Inner projections for two electrons on a sphere

Two electrons on the surface of a sphere in ℝ³ have H = −½(∇₁² + ∇₂²) + V, with V = 0.8/r along the chord r, for unit radius. For a radius of 0.8 bohr the energy is E/0.64 hartree. E is the lowest level of symmetry ¹Fᵉ, whose states are functions of r times (ζ₁z₂ − ζ₂z₁)(ζ₁² − ζ₂²), with ζ = x + iy.

Bounds are rounded outwards (lower ones down, upper ones up). Gaps come from the printed numbers.

Write the state as f(r) times the free state with orbital momenta 1 and 3. On f, H = 7 + K + V, and means ⟨…⟩ have the weight r⁵(4 − r²)² on [0, 2]. Here Krᵏ = ¼k(k + 10) rᵏ − k(k + 4) rᵏ⁻², so Kr = −5/r + (11/4)r and Kr² = −12 + 6r². Its levels are 0, 6, 14, … ⟨Krᵏ⟩ = 0 and ⟨r⟩ = 320/231 give ⟨r⁻¹⟩ = 16/21, ⟨r²⟩ = 2, ⟨r³⟩ = 1280/429, ⟨r⁴⟩ = 32/7 and ⟨r⁵⟩ = 1024/143.

Schwarz's inequality gives V ≥ |g⟩⟨g|/⟨g²/V⟩ for any g. Choosing g = (K − ε)f makes this weaker repulsion solvable: it lifts as many of K's levels above ε as the quadratic form G = ⟨fg⟩ + ⟨g²/V⟩ has negative directions. Try f = 1 + (4/25)r, with Kf = −(4/5)/r + (11/25)r and 1/V = r/0.8:
⟨f²⟩ = ⟨1 + (8/25)r + (16/625)r²⟩ = 1 + 512/1155 + 32/625 = 215767/144375
⟨f Kf⟩ = ⟨−(4/5)/r − 16/125 + (11/25)r + (44/625)r²⟩ = −64/105 − 16/125 + 64/105 + 88/625 = 8/625
⟨rf²⟩ = ⟨r + (8/25)r² + (16/625)r³⟩ = 320/231 + 16/25 + 4096/53625 = 788912/375375
⟨rf Kf⟩ = ⟨−4/5 − (16/125)r + (11/25)r² + (44/625)r³⟩ = −4/5 − 1024/5775 + 22/25 + 1024/4875 = 14106/125125
⟨r(Kf)²⟩ = ⟨(16/25)/r − (88/125)r + (121/625)r³⟩ = 256/525 − 512/525 + 2816/4875 = 1024/11375.
So G ≈ 0.12533 − 1.7763ε + 2.6271ε², negative from 0.080 to 0.596. Hence E − 7 ≥ 0.596. This f has the exact cusp, so (K + V)f = 16/125 + (11/25)r, with mean 0.60669 and variance 0.00638. Temple's bound with the free level 6 is 0.605.

At ε = 0.605, one level must be lifted:
f = 1 + 0.14r − 0.014r²
g = −0.7/r − 0.437 + 0.3003r − 0.07553r²
⟨fg⟩ ≈ ⟨−0.7/r − 0.535 + 0.24892r − 0.02737r² − 0.014778r³ + 0.0010574r⁴⟩ ≈ −0.81751
⟨g²/V⟩ ≈ ⟨0.6125/r + 0.76475 − 0.28681r − 0.1959r² + 0.19524r³ − 0.056704r⁴ + 0.007131r⁵⟩ ≈ 0.81668.
G ≈ −0.00083 < 0, so E − 7 ≥ 0.605. Bazley's projection on 1, 2, 4, 8 and 16 of K's eigenfunctions gives 0.577, 0.6006, 0.60508, 0.605614 and 0.6056554.

Building f from the first n of 1, r, r², …, with Rayleigh–Ritz in the same, encloses E − 7. Gaps are relative to V's shift of this level, about 0.606.
n | lower | upper | gap | time
2 | 0.60522 | 0.60569 | 0.078% | 10 ms
3 | 0.605647 | 0.605659 | 0.0020% | 10 ms
4 | 0.60565741 | 0.60565772 | 5.1×10⁻⁵% | 10 ms
6 | 0.60565771177 | 0.60565771210 | 5.4×10⁻⁸% | 20 ms
So 7.60565771177 ≤ E ≤ 7.60565771210.